Temple and Schur bounds for Fe₄ as a sulfide-bridged cubane

Sites 1, 2, 3 are Fe²⁺ (s = 2); site 4 is Fe³⁺ (s = 5/2). H = Σ J Sᵢ·Sⱼ over 6 bonds (model values, cm⁻¹):
J = 120 on 3–4
J = 100 on 1–4, 2–4
J = 60 on 1–2
J = 50 on 1–3, 2–3
Bound E(S), the lowest energy of total spin S, and find the ground state's spin.

Bounds are rounded outwards (lower ones down, upper ones up), and the squared elements w and the terms of Schur's sum are rounded up. Errors and differences come from the printed numbers.

With S(…) summing spins, H is H₀ = 60 S₁·S₂ + 50 S(1,2)·S₃ + 100 S(1,2,3)·S₄ plus V = 20 S₃·S₄. If S(1,2) and S(1,2,3) have spins a and b, H₀ has Kambe's levels ε = 5 a(a+1) − 25 b(b+1) + 50 S(S+1) − 947.5. Also 20 S₃·S₄ ≥ −20×2×(5/2 + 1) = −140.

By Weyl, a sector's nth level is at least its nth ε − 140; ρ is this bound for n = 2. Its first Kambe state has ⟨H⟩ = η ≥ E, where each bond of V adds J × projection factors × the dot product of the groups it joins. V's squared elements w to other states follow from 6j symbols, and only nonzero ones are listed. Temple gives E ≥ η − Σw/(ρ − η) if η < ρ. The Schur complement gives E ≥ L if L < ρ and Σ w/(ε − 140 − L) ≤ η − L.

S = 3/2, 15 multiplets: (a, b) = (2, 4) at ε = −1230, (3, 4) at −1200, (4, 4) at −1160, (1, 3) at −1050, …
  η = −1230 + 20×(1/2)×(−25/2) = −1355, and ρ = −1340.
  To (2, 3) at −1030: w = 20²×135/112 < 482.2
  Temple: E ≥ −1355 − 482.2/15 ≥ −1387.15, worse than Weyl's −1370.
  Schur: L = −1357.58 works, as 482.2/187.58 ≤ 2.571 ≤ 2.58.

S = 1/2, 9 multiplets: (a, b) = (1, 3) at ε = −1200, (2, 3) at −1180, (3, 3) at −1150, (4, 3) at −1110, …
  η = −1200 + 20×(2/3)×(−10) = −4000/3, between −1333.334 and −1333.333, and ρ = −1320.
  To (1, 2) at −1050: w = 20²×7/18 < 155.6
  Temple: E ≥ −1333.334 − 155.6/13.333 ≥ −1345.01, worse than Weyl's −1340.
  Schur: L = −1334.42 works, as 155.6/144.42 ≤ 1.078 ≤ 1.086.

S = 5/2, 18 multiplets: (a, b) = (3, 5) at ε = −1200, (4, 5) at −1160, (2, 4) at −980, (3, 4) at −950, …
  η = −1200 + 20×(2/5)×(−15) = −1320, and ρ = −1300.
  To (3, 4) at −950: w = 20²×11/6 < 733.4
  Temple: E ≥ −1320 − 733.4/20 ≥ −1356.67, worse than Weyl's −1340.
  Schur: L = −1323.15 works, as 733.4/233.15 ≤ 3.146 ≤ 3.15.

Diagonalization certifies −1357.02139 ≤ E(3/2) ≤ −1357.02138. Errors from that upper end, relative to η − E ≈ −1355 + 1357.02138 = 2.02138, with Schur and Ritz keeping the lowest Kambe states exactly:
  Weyl: ≥ −1370 (642%)
  Temple: ≥ −1387.15 (1490%)
  1 to 3 states: ≥ −1357.58 (28%), ≤ −1355 (100%)
  5 to 9 states: ≥ −1357.0285 (0.35%), ≤ −1356.992 (1.5%)
  14 states: ≥ −1357.02139 (<0.01%), ≤ −1357.02138 (<0.01%)
Second-order perturbation theory, −1355 − 482.2/200 ≈ −1357.41, is too low by 19% of η − E.

For other spins Weyl gives E(7/2) ≥ −1250 from (4, 6), E(9/2) ≥ −800 from (4, 6), E(11/2) ≥ −250 from (4, 6), and no less for the rest. So S = 3/2 is lowest, by between −1334.42 + 1357.02138 = 22.60138 and −1333.333 + 1357.02139 = 23.68839 cm⁻¹.